Ground state of 7 particles with the Yukawa repulsion exp(−2r)/r on an oblate spheroid

7 identical classical particles lie on the spheroid ρ² + (z/0.25)² = 1 (ρ is the distance from the z axis). Each of the 21 pairs adds v = exp(−2r)/r, with r the straight-line distance. Enclose the lowest energy E₀ over all configurations.

Bounds are rounded outwards (lower ones down, upper ones up). Gaps come from the printed bounds.

The tangent in r² at r = 1.53 gives v ≥ 0.092856 − 0.026576r² (rounded outwards). All points lie in a ball of squared radius 1, so Σ_pairs r² ≤ 49, and E₀ ≥ 0.64. A regular 7-gon at ρ = 1 has the distances 0.868, 1.564, 1.95. Unrounded, they give v = 0.20317, 0.028033, 0.010384, so E₀ ≤ 1.6912.

The best of 600 numerical descents (point group C6v), with its particles grouped by place on the meridian, and with distances and energies from the unrounded positions:
particles | ρ | z | azimuths φ (°) | nearest r | Σv within
6 | 1 | 0.007 | 0 60 120 180 240 300 | 1 | 0.948970
1 | 0 | −0.25 | – | 1.032 | 0
Pairs between rows add 0.737934. The total, verified and rounded up, gives E₀ ≤ 1.6870.

Let K(x, x′) = Σ_m K_m(s, s′) cos m(φ − φ′), s being the place on the meridian. If each K_m is a positive semidefinite form in a few functions of s, then Σ_ij K, with i = j included, is a sum of squares. Subtracting it and sharing the one-body terms among the pairs gives E₀ ≥ 21 min [v − 2K(x, x′) + W(x) + W(x′)] with W = −K(x, x)/6. With functions adapted to the trial configuration above, a semidefinite program picks K at sampled positions, and the minimum is then bounded rigorously on small cells that cover all positions. Its dual, the relaxed optimum, is a pair distribution that no configuration need have. The table gives its (uncertified) particle count and mean z in zones cut midway between the rows above, omitting zones with under 0.01 and merging neighbours whose means nearly coincide. Gaps are relative to 7a|v′(a)| = 2.84, with a = 1.00 the median nearest distance.
functions for m = 0, 1, … | relaxed optimum | lower bound | gap | seconds
2 1 1 | 7 at ≈0 | 1.133 | 20% | 4.2
4 1 1 1 | 7 at ≈0 | 1.467 | 7.7% | 4.2
5 3 2 1 1 1 | 6.75 at 0.01, 0.25 at −0.25 | 1.6774 | 0.34% | 5.0
7 5 3 3 3 1 1 1 | 6.71 at 0.01, 0.29 at −0.25 | 1.6773 | 0.34% | 5.7
10 7 7 5 5 3 3 2 1 1 1 | 6.7 at 0.01, 0.3 at −0.25 | 1.6809 | 0.21% | 6.2
Where the bound falls, the larger basis gained less than was lost in solving and verifying.

A harmonic costs nothing on a thin ring where its own sum vanishes. On the trial's largest row, the unrounded angles give Σ_ij cos m(φ − φ′) = 0, 0, 0, 0, 0, 36, 0, 0, 0, 0 for m = 1 to 10. Of the best kernel's gap of 0.0061 (with shares from unrounded values), under 1% is the trial's Σ_ij K. Passing from sampled positions to whole cells loses 5%, and the rest is pairs above the minimum.

The number n of particles with z > 0.25 cos(13π/16) ≈ −0.208 is 6 in the trial and 6.7 in the best kernel's relaxed optimum. Once n is fixed, pairs with two, one or no particles there can have separate minima. For n = 6 a new kernel gives 15 × 0.0724349 + 6 × 0.1000218 ≥ 1.6866. One more kernel is made for n = 0 to 5 together and one for n = 7 (18 s in all), and each n takes the best bound from any kernel, the earlier ones included:
n | E, at least
0 to 3 | 2.6705
4 | 2.4107
5 | 2.0809
6 | 1.6866
7 | 1.6809
Bounds above 1.6870 rule out all but n = 6 and 7 for a ground state. In all, 1.6809 ≤ E₀ ≤ 1.6870, a gap of 0.21% against the tangent's 37%.